¹³⁹La in the g7/2–d5/2–d3/2–h11/2–s1/2 shell model with pairing and quadrupole forces, spin 1/2

¹³⁹La is modelled as seven protons outside an inert ¹³²Sn core, in the finite basis of the orbits 0g7/2, 1d5/2, 1d3/2, 0h11/2 and 2s1/2 at ε = 0, 1, 2.4, 2.8 and 3 MeV. They interact only through pairing of time-reversed states, with G = 0.1 MeV (so that a J = 0 pair in one orbit gains (j + ½)G), and the force −0.03 MeV·(r₁r₂/b²)² P₂(cos θ₁₂) between distinct nucleons, for oscillator orbitals of length b. Bound E, the lowest of the 5,304 levels with spin I = 1/2 and either parity.

Bounds are rounded outwards (lower ones down, upper ones up). Gaps come from the printed numbers, and each set of other percentages is rounded to sum to 100%, counting any unlisted rest.

Some diagonal elements of the interaction V, in MeV:
g7/2–g7/2, J = 0, 2, 4, 6: −0.62, −0.10, 0.07, 0.07
g7/2–d5/2, J = 1…6: −0.18, −0.09, 0.03, 0.09, 0.10, −0.08
g7/2–d3/2, J = 2…5: −0.13, 0.06, 0.05, 0.08
d5/2–d5/2, J = 0, 2, 4: −0.51, −0.02, 0.10
d5/2–d3/2, J = 1…4: −0.13, −0.01, 0.15, −0.03
d3/2–d3/2, J = 0, 2: −0.38, 0.11
Between J = 0 pairs in g7/2, d5/2, d3/2, h11/2, s1/2, V ≈ [−0.62, −0.36, −0.48, −0.49, −0.20; −0.36, −0.51, −0.31, −0.42, −0.46; −0.48, −0.31, −0.38, −0.35, −0.38; −0.49, −0.42, −0.35, −0.91, −0.24; −0.20, −0.46, −0.38, −0.24, −0.10].

Average over all determinants of (g7/2)⁷. Pair counts times means of the unrounded V are 21·0.0166 for g7/2–g7/2. With Σε = 0, this centroid, taken without regard to spin, is 0.35.

H is the sum over 21 pairs of V + (ε₁ + ε₂)/6, whose lowest eigenvalues are at least −1.552 (J = 0⁺), −0.156 (J = 2⁺), −0.068 (J = 0⁺) and −0.058 (J = 1⁺). So E ≥ 21·(−1.552) ≥ −32.60. By Sasaki's bound one pair state holds at most (7 − 1)/2 = 3 pairs, so filling the multiplets gives E ≥ 3·(−1.552) + 15·(−0.156) + 3·(−0.068) ≥ −7.20.

Minimizing ⟨H⟩ over two-body density matrices that obey necessary conditions gives a lower bound. Coupled to good angular momentum, the matrix has 160 entries, with ⟨I²⟩ = 3/4. D, Q and G require ⟨O†O⟩ ≥ 0 for O = aa, a†a† and a†a, and T1 and T2 require ⟨O†O + OO†⟩ ≥ 0 for a†a†a† and a†a†a, in blocks labelled by the rank and parity of O. Where a row's optimum clearly violates a block not yet imposed, one is named.
conditions | blocks, largest size | E ≥ | gap | violated eigenvalue | time
D | 17, 9 | −19.78 | 995% | G(1⁺): −1.3 | 70 ms
DQ | 34, 9 | −19.78 | 995% | G(1⁺): −1.3 | 0.1 s
DG | 37, 14 | −1.00 | 79% | T2(3/2⁺): −0.077 | 0.2 s
DQG | 54, 14 | −1.00 | 79% | T2(3/2⁺): −0.077 | 0.3 s
+T1 | 81, 37 | −0.99 | 79% | T2(1/2⁺): −0.052 | 2 s
+T2 | 112, 118 | −0.75 | 67% | – | 18 s
From above, diagonalization in the better parity sector (108,297 states, 47 s) gives 0.62. So −0.75 ≤ E ≤ 0.62 MeV, with the lower bound from the +T2 row, whose own certificate isn't printed. Gaps to that upper bound are shares of 2.05 MeV, the depth of V's lowest eigenvalue.

In the trial state, the DQG certificate's squares make up its gap of 1.62 MeV (G 80%, D 20%). Of its 20 G blocks, these matter most. Listed, from unrounded values, are the lowest eigenvalue at the DQ optimum, the MeV lost if the block is dropped, its squares' value in the trial state, and the main transitions in its leading square.
block | eigenvalue | loss | value | transitions
(1⁺) | −1.26 | 0.36 | 0.21 | 89% h11/2→h11/2, 6% g7/2→g7/2
(3⁺) | −1.21 | 0.30 | 0.61 | 95% h11/2→h11/2
(2⁺) | −1.22 | 0.23 | 0.15 | 42% d5/2→g7/2, 29% d3/2→g7/2, 13% s1/2→d3/2
(5⁺) | −1.17 | 0.060 | 0.14 | 73% d3/2→g7/2, 19% g7/2→g7/2
(4⁺) | −1.17 | 0.054 | 0.12 | 43% s1/2→g7/2, 25% d3/2→d5/2, 17% d5/2→g7/2
(3⁻) | −0.57 | 0.011 | 0.03 | 61% h11/2→d5/2, 37% h11/2→g7/2
(2⁻) | −0.81 | 0.0097 | 0.01 | 99% h11/2→g7/2

The orbits' occupations (uncertified), and the number of pairs in the fullest J = 0 state:
optimum | g7/2 | d5/2 | d3/2 | h11/2 | s1/2 | pairs
DQ | 2.72 | 1.40 | 0.94 | 1.43 | 0.51 | 14.86
DQG | 5.42 | 1.17 | 0.19 | 0.15 | 0.07 | 1.86
+T1 | 5.40 | 1.18 | 0.19 | 0.16 | 0.08 | 1.85
+T2 | 5.77 | 0.94 | 0.13 | 0.11 | 0.05 | 1.79
diagonalization | 5.76 | 1.06 | 0.09 | 0.02 | 0.07 | 0.62

With ⟨H⟩ ≤ 0.62 added, the last rung proves that the lowest state has, on average, 3.22 to 6.83 nucleons in g7/2, 0.00 to 3.28 in d5/2, 0.00 to 1.15 in d3/2, 0.00 to 1.28 in h11/2 and 0.00 to 0.82 in s1/2. So g7/2 holds at least 0.17 fewer than the 7 of simple filling.